Two-electron density-matrix bounds for propynal (HCCCHO), (4e, 4o)

The model geometry is planar Cs, with these bond lengths in Å: C1–C2 1.20; C2–C3 1.43; C3–O 1.19; C1–H1 1.05; C3–H2 1.12. Angles: C2–C1–H1 180°, C1–C2–C3 180°, O–C3–C2 126°, H2–C3–C2 112°. H is the Coulomb Hamiltonian of 4 electrons in the 4 natural orbitals of a ¹A′ CASSCF/cc-pVDZ solution, with 12 inner orbitals (12 a′) kept full. This finite model is defined by its integrals in double precision, and its lower bounds say nothing about the continuum.

Orbitals (Cs labels; main atomic weights):
1 (a″): π(C–C); C2 2p 42%, C1 2p 31%
2 (a″): π(C3–O); O 2p 52%, C3 2p 21%
3 (a″): π*(C3–O); C3 2p 37%, O 2p 30%, C1 2p 24%
4 (a″): π*(C–C); C2 2p 40%, C1 2p 29%, C3 2p 22%

The determinant Φ with occupations |2200⟩ lies at −189.5530 hartree. E is H's lowest singlet eigenvalue, in millihartree (mEh) from there, and −E will be called the correlation energy. How closely does each positivity condition bound E, and what does it forbid?

Energy bounds are rounded outwards (lower ones down, upper ones up). The gaps and percentages that follow come from the printed numbers, and are rounded up where marked ≤ and down where marked ≥.

⟨H⟩ is linear in the one- and two-electron density matrices (the moments), so its minimum under conditions that every state obeys is a lower bound, here certified in interval arithmetic. The minimizing moments are called the optimum. With annihilators a, occupations n = a†a and their total N, ⟨B†B⟩ ≥ 0 for any linear combination B of monomials aa (D), a†a† (Q) or a†a (G). For aaa (T1) or a†aa (T2), the three-electron terms cancel in ⟨B†B + BB†⟩ ≥ 0. The moments are spin-invariant, and obey the sum rules ⟨X(N − 4)⟩ = ⟨XS_z⟩ = 0 for X = 1 or a†a. So the 4 electrons form 3 singlet and 3 triplet pairs, as do the 4 holes. The 86 distinct moments fill blocks of these sizes.
operators | A′ | A″
D, Q, spin 0 | 10 | 0
D, Q, spin 1 | 6 | 0
G, spin 0 | 16 | 0
G, spin 1 | 16 | 0
T1, spin 1/2 | 0 | 20
T1, spin 3/2 | 0 | 4
T2, spin 1/2 | 0 | 64
T2, spin 3/2 | 0 | 24

H couples Φ by V = 119 mEh to a function with occupations |2020⟩ that lies Δ = 732 above it, so those two alone reach about Δ/2 − √(V² + Δ²/4) = −19. Full CI (20 ¹A′ functions) gives a state Ψ with the leading weights |2200⟩ 0.930, |2020⟩ 0.027, |1111⟩ 0.020, |0220⟩ 0.0064, |0202⟩ 0.0057, |0211⟩ 0.0032 and occupations 1.946, 1.913, 0.095, 0.047. Ψ proves E ≤ −60.1372 and is numerically exact, so a lower bound's gap to that is its own slack. Among cheaper upper bounds, CISD (15 functions) gives −58.35 and CISDT (19 functions) gives −58.49.

In the ladder, Pauli caps each spin orbital at one electron. An eigenvalue is the least value of a condition's mean square over B with coefficients of norm 1, and the last column has those below −10⁻⁵ of the next two conditions, at each optimum.
conditions | E ≥ | gap | gap over −E | seconds | eigenvalues
D | −722 | 661.8628 | 1101% | 0.02 | Q −1.0, G −2.0
D+Pauli | −722 | 661.8628 | 1101% | 0.02 | Q −1.0, G −2.0
DQ | −80.4 | 20.2628 | 34% | 0.04 | G −0.18, T1 −0.082
DG | −61.375 | 1.2378 | 2.1% | 0.04 | Q −0.014, T1 −0.011
DQG | −61.119 | 0.9818 | 1.6% | 0.06 | T1 −0.0038, T2 −0.0065
DQG+T1 | −60.1502 | 0.0130 | 0.022% | 0.09 | T2 −0.00013
DQG+T2 | −60.1373 | 0.0001 | ≤ 0.00017% | 0.2 | –
DQG+T1+T2 | −60.1373 | 0.0001 | ≤ 0.00017% | 0.2 | –

The D+Pauli optimum violates Q, for example on orbitals 1 [π(C–C)] and 2 [π(C3–O)]. Take B₁ = a†₂↑a†₂↓ and B₂ = a†₁↑a†₁↓.
rounded mean of | Ψ | D+Pauli
B₁†B₁ = (1−n₂↑)(1−n₂↓) = 1 − n₂↑ − n₂↓ + n₂↑n₂↓ | 0.033 | 0.090
B₂†B₂ = (1−n₁↑)(1−n₁↓) = 1 − n₁↑ − n₁↓ + n₁↑n₁↓ | 0.016 | −0.029
B₁†B₂ = a₂↓a₂↑a†₁↑a†₁↓ = a†₁↑a†₁↓a₂↓a₂↑ | 0.014 | −0.940
The last column's −0.029 for B₂ is already impossible, and the cross term makes it worse. For B = B₁ + B₂, ⟨B†B⟩ = 0.090 − 0.029 − 2×0.940 = −1.819, against 0.077 in Ψ. In all, Q closes 97% of the D+Pauli gap. Imposing this 2×2 block alone gives E ≥ −456, or 41% of the gain from Q. All of Q on these 2 orbitals gives E ≥ −240.6, or 75% of that gain.

The DQ optimum violates G, for example on orbitals 3 [π*(C3–O)] and 4 [π*(C–C)]. Take B₁ = a†₄↑a₃↓ and B₂ = a†₃↑a₄↓.
rounded mean of | Ψ | DQ
B₁†B₁ = n₃↓(1−n₄↑) = n₃↓ − n₃↓n₄↑ | 0.034 | 0.000
B₂†B₂ = (1−n₃↑)n₄↓ = n₄↓ − n₃↑n₄↓ | 0.010 | −0.001
B₁†B₂ = a†₃↓a₄↑a†₃↑a₄↓ = −a†₃↑a†₃↓a₄↓a₄↑ | −0.014 | −0.025
The last column's −0.001 for B₂ is already impossible, and the cross term makes it worse. For B = B₁ + B₂, ⟨B†B⟩ = 0.000 − 0.001 − 2×0.025 = −0.051, against 0.016 in Ψ. In all, G closes 95% of the DQ gap. Imposing this 2×2 block alone gives E ≥ −78.01, or 12% of the gain from G. All of G on these 2 orbitals gives E ≥ −77.24, or 16% of that gain.

The DG optimum violates Q, for example on orbitals 1 [π(C–C)], 2 [π(C3–O)], 3 [π*(C3–O)] and 4 [π*(C–C)]. Take B₁ = a†₄↑a†₄↓, B₂ = a†₃↑a†₃↓, B₃ = a†₂↑a†₂↓ and B₄ = a†₁↑a†₁↓.
rounded mean of | Ψ | DG
B₁†B₁ = (1−n₄↑)(1−n₄↓) = 1 − n₄↑ − n₄↓ + n₄↑n₄↓ | 0.964 | 0.967
B₂†B₂ = (1−n₃↑)(1−n₃↓) = 1 − n₃↑ − n₃↓ + n₃↑n₃↓ | 0.940 | 0.944
B₃†B₃ = (1−n₂↑)(1−n₂↓) = 1 − n₂↑ − n₂↓ + n₂↑n₂↓ | 0.033 | 0.033
B₄†B₄ = (1−n₁↑)(1−n₁↓) = 1 − n₁↑ − n₁↓ + n₁↑n₁↓ | 0.016 | 0.015
B₁†B₂ = a₄↓a₄↑a†₃↑a†₃↓ = a†₃↑a†₃↓a₄↓a₄↑ | 0.014 | 0.016
B₁†B₃ = a₄↓a₄↑a†₂↑a†₂↓ = a†₂↑a†₂↓a₄↓a₄↑ | −0.052 | −0.056
B₁†B₄ = a₄↓a₄↑a†₁↑a†₁↓ = a†₁↑a†₁↓a₄↓a₄↑ | −0.078 | −0.098
B₂†B₃ = a₃↓a₃↑a†₂↑a†₂↓ = a†₂↑a†₂↓a₃↓a₃↑ | −0.160 | −0.170
B₂†B₄ = a₃↓a₃↑a†₁↑a†₁↓ = a†₁↑a†₁↓a₃↓a₃↑ | −0.079 | −0.081
B₃†B₄ = a₂↓a₂↑a†₁↑a†₁↓ = a†₁↑a†₁↓a₂↓a₂↑ | 0.014 | 0.007
For B = B₁ + B₂ + 4B₃ + 4B₄, the last column gives ⟨B†B⟩ = 0.967 + 0.944 + 16×0.033 + 16×0.015 + 2×0.016 − 8×0.056 − 8×0.098 − 8×0.170 − 8×0.081 + 32×0.007 = −0.305, against 0.212 in Ψ. In all, Q closes 21% of the DG gap. Imposing this 4×4 block alone gives E ≥ −61.312, or 25% of the gain from Q.

The DQG optimum violates T1, for example on orbitals 1 [π(C–C)], 2 [π(C3–O)] and 3 [π*(C3–O)]. Take B₁ = a₃↑a₂↓a₁↑ and B₂ = a₃↓a₂↑a₁↑ (braces are anticommutators).
rounded mean of | Ψ | DQG
{B₁†, B₁} = n₁↑n₂↓n₃↑ + (1−n₁↑)(1−n₂↓)(1−n₃↑) = 1 − n₁↑ − n₂↓ − n₃↑ + n₁↑n₂↓ + n₁↑n₃↑ + n₂↓n₃↑ | 0.0081 | 0.0039
{B₂†, B₂} = n₁↑n₂↑n₃↓ + (1−n₁↑)(1−n₂↑)(1−n₃↓) | 0.0006 | 0.0003
{B₁†, B₂} = [n₁↑ + (1−n₁↑)]a†₂↓a†₃↑a₃↓a₂↑ = a†₂↓a†₃↑a₃↓a₂↑ | 0.0021 | 0.0034
In the last column the cross term's size exceeds the Cauchy–Schwarz limit √(0.0039×0.0003) = 0.0011. For B = B₁ − B₂, ⟨B†B + BB†⟩ = 0.0039 + 0.0003 − 2×0.0034 = −0.0026, against 0.0045 in Ψ. In all, T1 closes 99% of the DQG gap. Imposing this 2×2 block alone gives E ≥ −60.974, or 15% of the gain from T1. All of T1 on these 3 orbitals gives E ≥ −60.919, or 21% of that gain.

T2 closes 99.99% of the DQG gap. Its eigenvalue −0.0065 at that optimum belongs to B = 0.42 a†₁↓a₄↓a₁↑ − 0.32 a†₂↓a₃↓a₁↑ − 0.26 a†₂↑a₃↑a₁↑ + 0.26 a†₂↓a₃↓a₂↑ − 0.22 a†₁↓a₃↓a₂↑ + …

T2 closes 99.2% of the DQG+T1 gap. Its eigenvalue −0.00013 at that optimum belongs to B = 0.31 n₃↑a₂↑ + 0.30 n₃↓a₂↑ − 0.30 a†₁↓a₃↓a₂↑ − 0.27 a†₁↑a₃↑a₂↑ + 0.27 n₄↑a₂↑ + …

The optima's moments, here and above, are uncertified. In this selection, n with no arrow counts both spins, and S is an orbital's spin.
rounded mean of | Ψ | DQG+T1+T2 | DQG+T1 | DQG | DQ
n₁ | 1.946 | 1.946 | 1.946 | 1.945 | 1.933
n₂ | 1.913 | 1.913 | 1.913 | 1.911 | 1.933
n₃ | 0.095 | 0.095 | 0.095 | 0.095 | 0.068
n₄ | 0.047 | 0.047 | 0.047 | 0.049 | 0.067
a†₃↑a†₃↓a₂↓a₂↑ | −0.160 | −0.160 | −0.160 | −0.166 | −0.142
a†₃↑a†₃↓a₁↓a₁↑ | −0.079 | −0.079 | −0.079 | −0.084 | −0.099
a†₄↑a†₄↓a₁↓a₁↑ | −0.078 | −0.078 | −0.078 | −0.095 | −0.141
S₃·S₄ | −0.018 | −0.018 | −0.018 | −0.013 | −0.001
S₁·S₂ | −0.015 | −0.015 | −0.015 | −0.011 | 0.002

So −60.1373 ≤ E ≤ −60.1372. CISD provably holds at least 58.35/61.119 ≥ 95.4% of the correlation energy by DQG, and 58.35/60.1373 ≥ 97.0% by DQG+T1+T2.